Charge transfer with four strictly correlated electrons on 8 sites of a square lattice

A finite lattice model has four electrons, at most one per site. The sites are A (0,0), B (0,1), C (3,0), D (4,0), E (5,0), F (6,0), G (4,1), H (6,1):

  A     C D E F
  B       G   H

The Coulomb pair energy 36/r is rounded to w = 36, 25, 18, 16, 12, 11, 9, 9, 7, 7, 6, 6 at squared distances r² = 1, 2, 4, 5, 9, 10, 16, 17, 25, 26, 36, 37. For 0 ≤ x ≤ 1 the mean occupations are ρ = A x, B 1 − x, C 0.4, D 0.5, E 1 − x, F 0.8, G 0.3, H x. A plan is a mixture of configurations (lists of occupied sites) with these means, and V(x) is the least mean repulsion of any plan.

The pair energies are
   B  C  D  E  F  G  H
A 36 12  9  7  6  9  6
B    11  9  7  6  9  6
C       36 18 12 25 11
D          36 18 36 16
E             36 25 25
F                16 36
G                   18

Lower bounds. For a potential u on the sites, let c be the least of repulsion minus summed u over the 70 configurations. Averaging over a plan gives V(x) ≥ c + Σ u_i ρ_i(x), a line of slope u_A + u_H − u_B − u_E. Each u below is optimal at the stated x, and a configuration that attains c is in brackets.
1. At x = 0, u = (5, 5, 9, 31, 36, 13, 18, 0) has c = 104 − 77 = 27 (ABDE) and Σuρ = 75.9 − 36x, so V ≥ 102.9 − 36x.
2. At x = 1, u = (2, 1, 0, 8, 6, 10, 8, 11) has c = 82 − 22 = 60 (ABDH) and Σuρ = 21.4 + 6x, so V ≥ 81.4 + 6x.
3. Lines 1 and 2 cross at x ≈ 0.51, where u = (0, 0, 1, 16, 21, 19, 10, 7) has c = 84 − 35 = 49 (ABDF) and Σuρ = 47.6 − 14x, so V ≥ 96.6 − 14x.
4. Lines 1 and 3 cross at x ≈ 0.29, where u = (0, 0, 1, 23, 28, 20, 10, 7) has c = 84 − 43 = 41 (ABDF) and Σuρ = 58.9 − 21x, so V ≥ 99.9 − 21x.
5. Lines 2 and 3 cross at x = 0.76, where u = (3, 2, 0, 11, 19, 20, 11, 11) has c = 82 − 36 = 46 (ABFG) and Σuρ = 45.8 − 7x, so V ≥ 91.8 − 7x.
6. Lines 3 and 4 cross at x ≈ 0.47, where u = (0, 0, 1, 22, 27, 19, 10, 7) has c = 84 − 41 = 43 (ABDF) and Σuρ = 56.6 − 20x, so V ≥ 99.6 − 20x.
7. Lines 3 and 5 cross at x ≈ 0.69, where u = (1, 0, 2, 16, 21, 19, 10, 7) has c = 84 − 36 = 48 (ABDF) and Σuρ = 48 − 13x, so V ≥ 96 − 13x.

Upper bounds. At both ends, and wherever the highest line changes, a plan attains it:
x = 0: 0.5 BDEF + 0.2 BCEF + 0.2 BCEG + 0.1 BEFG costs 0.5·112 + 0.2·90 + 0.2·95 + 0.1·99 = 102.9.
Lines 1 and 4, x = 3/15 = 0.2: 0.4 BCEF + 0.2 BDFG + 0.1 ADEH + 0.1 AEFG + 0.1 BDEF + 0.1 BDEH costs 0.4·90 + 0.2·94 + 0.1·99 + 0.1·99 + 0.1·112 + 0.1·99 = 95.7.
Lines 4 and 6, x = 0.3: 0.4 BCEF + 0.2 ADEH + 0.2 BDFG + 0.1 AEFG + 0.1 BDFH costs 0.4·90 + 0.2·99 + 0.2·94 + 0.1·99 + 0.1·91 = 93.6.
Lines 6 and 3, x = 3/6 = 0.5: 0.2 ADFG + 0.2 ADFH + 0.2 BCEF + 0.2 BCEH + 0.1 AEFG + 0.1 BDFH costs 0.2·94 + 0.2·91 + 0.2·90 + 0.2·78 + 0.1·99 + 0.1·91 = 89.6.
Lines 3 and 7, x = 0.6: 0.4 ADFH + 0.2 BCEH + 0.1 ADFG + 0.1 AEFG + 0.1 BCEF + 0.1 BCFG costs 0.4·91 + 0.2·78 + 0.1·94 + 0.1·99 + 0.1·90 + 0.1·79 = 88.2.
Lines 7 and 5, x = 4.2/6 = 0.7: 0.5 ADFH + 0.2 BCFG + 0.1 ACEH + 0.1 AEFG + 0.1 BCEH costs 0.5·91 + 0.2·79 + 0.1·79 + 0.1·99 + 0.1·78 = 86.9.
Lines 5 and 2, x = 10.4/13 = 0.8: 0.5 ADFH + 0.2 ACEH + 0.2 BCFG + 0.1 AFGH costs 0.5·91 + 0.2·79 + 0.2·79 + 0.1·91 = 86.2.
x = 1: 0.5 ADFH + 0.2 ACFH + 0.2 ACGH + 0.1 AFGH costs 0.5·91 + 0.2·83 + 0.2·81 + 0.1·91 = 87.4.
Mixing neighbouring plans attains it in between, so V is exact throughout. Its greatest sag below its end-to-end chord is 5.55, and relative to that the largest gap was 89% with 2 lines, 23% with 3, 9.4% with 4, 3.1% with 5 and 1.5% with 6.

At a kink two potentials are optimal, so their difference stops a combination of counts n from fluctuating:
x | slope | in every optimal plan
0.2 | −36 → −21 | 5n(FH) + n(AB) = 6
0.3 | −21 → −20 | n(DEF) = 2
0.5 | −20 → −14 | n(DE) = 1
0.6 | −14 → −13 | n(AC) = 1
0.7 | −13 → −7 | 6n(H) + 4n(AB) + 3n(FG) − 3n(D) = 10, and also n(GH) = 1
0.8 | −7 → 6 | 3n(CH) + 2n(AB) − 7n(F) − 10n(E) = −2, and also n(EF) = 1
For any bias b between −36 and −21, V(x) − bx is least at x = 0.2.